The spectral gap from a supersymmetric partner

(a) On the line let W = x³/2 − (1/4)x|x| + x/4 and H₋ = −d²/dx² + W² − W′. Its gap Δ is the slowest relaxation rate of the diffusion dX = −2W(X)dt + √2·dB. Bound Δ.
(b) As in (a), with W = x³/2 − (1/4)x|x| + x.
(c) As in (a), with W = x³/2 − (1/4)x|x| + 3x/2.

Bounds are rounded outwards (lower ones down, upper ones up). Percentages come from the rounded numbers as printed.

(a) With Q = d/dx + W, H₋ = Q†Q annihilates the normalizable exp(−∫W). QQ† has the same spectrum without that zero, so Δ is the lowest level of H = QQ† = −d²/dx² + V, with V = W² + W′. V and its ground state are even, so only x > 0 is written. For x > 0, V = x⁶/4 − x⁵/4 + 5x⁴/16 − x³/8 + 25x²/16 − x/2 + 1/4.

As H = H₋ + 2W′ and
  2W′ − 5/12 = 3x² − x + 1/12 = 3(x − 1/6)² ≥ 0
the Bakry–Émery bound is Δ ≥ 5/12 > 0.416.

For real w(x), integrating ‖ψ′ + wψ‖² by parts gives H = A†A + U, with A = d/dx + w and U = V + w′ − w² (w(0) = 0 leaves no boundary term). As A†A ≥ 0, Δ ≥ inf U, and a number lies under U if the difference can be written with no negative term.

With w = ax, U = x⁶/4 − x⁵/4 + 5x⁴/16 − x³/8 + (25/16 − a²)x² − x/2 + a + 1/4, and inf U is largest near a = 1.14. For w = 7x/6,
  w′ = 7/6 and w² = 49x²/36
  U = x⁶/4 − x⁵/4 + 5x⁴/16 − x³/8 + 29x²/144 − x/2 + 17/12
  U − 7/6 = (x − 3/4)²(x⁴/4 + x³/8 + 29x²/81 + 8x/27 + 4/9) + 7x⁴/5184 + 157x³/3456 ≥ 0
so Δ ≥ 7/6 > 1.166.

No orthogonality is needed for an upper bound on the partner. The state ψ = e^(−a²x²/2) has ⟨xⁿ⁺²⟩/⟨xⁿ⟩ = (n + 1)/(2a²) and ⟨x⟩ = 1/(√π·a), and kinetic energy a²/2. So ⟨H⟩ = a²/2 + 15/(32a⁶) − 1/(2√π·a⁵) + 15/(64a⁴) − 1/(8√π·a³) + 25/(32a²) − 1/(2√π·a) + 1/4, which has a minimum near a = 1.22, and a = 5/4 gives Δ ≤ 25/32 + 384/3125 − 512/(3125√π) + 12/125 − 8/(125√π) + 1/2 − 2/(5√π) + 1/4 < 1.396.

So 1.166 ≤ Δ ≤ 1.396, a gap of 17% of Δ itself. Numerically (uncertified) Δ ≈ 1.3751. On the same scale the lower bounds 0.416 and 1.166 miss it by 70% and 15%, and the upper by 1.5%.

(b) For x > 0, V = x⁶/4 − x⁵/4 + 17x⁴/16 − x³/2 + 5x²/2 − x/2 + 1.

As H = H₋ + 2W′ and
  2W′ − 23/12 = 3x² − x + 1/12 = 3(x − 1/6)² ≥ 0
the Bakry–Émery bound is Δ ≥ 23/12 > 1.916.

With w = ax, U = x⁶/4 − x⁵/4 + 17x⁴/16 − x³/2 + (5/2 − a²)x² − x/2 + a + 1, and inf U is largest near a = 1.52. For w = 3x/2,
  w′ = 3/2 and w² = 9x²/4
  U = x⁶/4 − x⁵/4 + 17x⁴/16 − x³/2 + x²/4 − x/2 + 5/2
  U − 23/10 = x(x − 1/2)²(x³/4 + x + 1/2) + (1/2)(x − 5/8)² + 3/640 ≥ 0
so Δ ≥ 23/10 = 2.3.

The state ψ = e^(−a²x²/2) has ⟨xⁿ⁺²⟩/⟨xⁿ⟩ = (n + 1)/(2a²) and ⟨x⟩ = 1/(√π·a), and kinetic energy a²/2. So ⟨H⟩ = a²/2 + 15/(32a⁶) − 1/(2√π·a⁵) + 51/(64a⁴) − 1/(2√π·a³) + 5/(4a²) − 1/(2√π·a) + 1, which has a minimum near a = 1.36, and a = 4/3 gives Δ ≤ 8/9 + 10935/131072 − 243/(2048√π) + 4131/16384 − 27/(128√π) + 45/64 − 3/(8√π) + 1 < 2.531.

So 2.300 ≤ Δ ≤ 2.531, a gap of 9.2% of Δ itself. Numerically (uncertified) Δ ≈ 2.5146. On the same scale the lower bounds 1.916 and 2.300 miss it by 24% and 8.5%, and the upper by 0.65%.

(c) For x > 0, V = x⁶/4 − x⁵/4 + 25x⁴/16 − 3x³/4 + 15x²/4 − x/2 + 3/2.

As H = H₋ + 2W′ and
  2W′ − 35/12 = 3x² − x + 1/12 = 3(x − 1/6)² ≥ 0
the Bakry–Émery bound is Δ ≥ 35/12 > 2.916.

With w = ax, U = x⁶/4 − x⁵/4 + 25x⁴/16 − 3x³/4 + (15/4 − a²)x² − x/2 + a + 3/2, and inf U is largest near a = 1.87. For w = 9x/5,
  w′ = 9/5 and w² = 81x²/25
  U = x⁶/4 − x⁵/4 + 25x⁴/16 − 3x³/4 + 51x²/100 − x/2 + 33/10
  U − 63/20 = (x − 1/2)²(x⁴/4 + 31x²/25 + 2x/5 + 3/5) + 13x⁴/50 + 9x³/100 ≥ 0
so Δ ≥ 63/20 = 3.15.

The state ψ = e^(−a²x²/2) has ⟨xⁿ⁺²⟩/⟨xⁿ⟩ = (n + 1)/(2a²) and ⟨x⟩ = 1/(√π·a), and kinetic energy a²/2. So ⟨H⟩ = a²/2 + 15/(32a⁶) − 1/(2√π·a⁵) + 75/(64a⁴) − 3/(4√π·a³) + 15/(8a²) − 1/(2√π·a) + 3/2, which has a minimum near a = 1.48, and a = 3/2 gives Δ ≤ 9/8 + 10/243 − 16/(243√π) + 25/108 − 2/(9√π) + 5/6 − 1/(3√π) + 3/2 < 3.381.

So 3.150 ≤ Δ ≤ 3.381, a gap of 6.9% of Δ itself. Numerically (uncertified) Δ ≈ 3.3702. On the same scale the lower bounds 2.916 and 3.150 miss it by 13% and 6.5%, and the upper by 0.32%.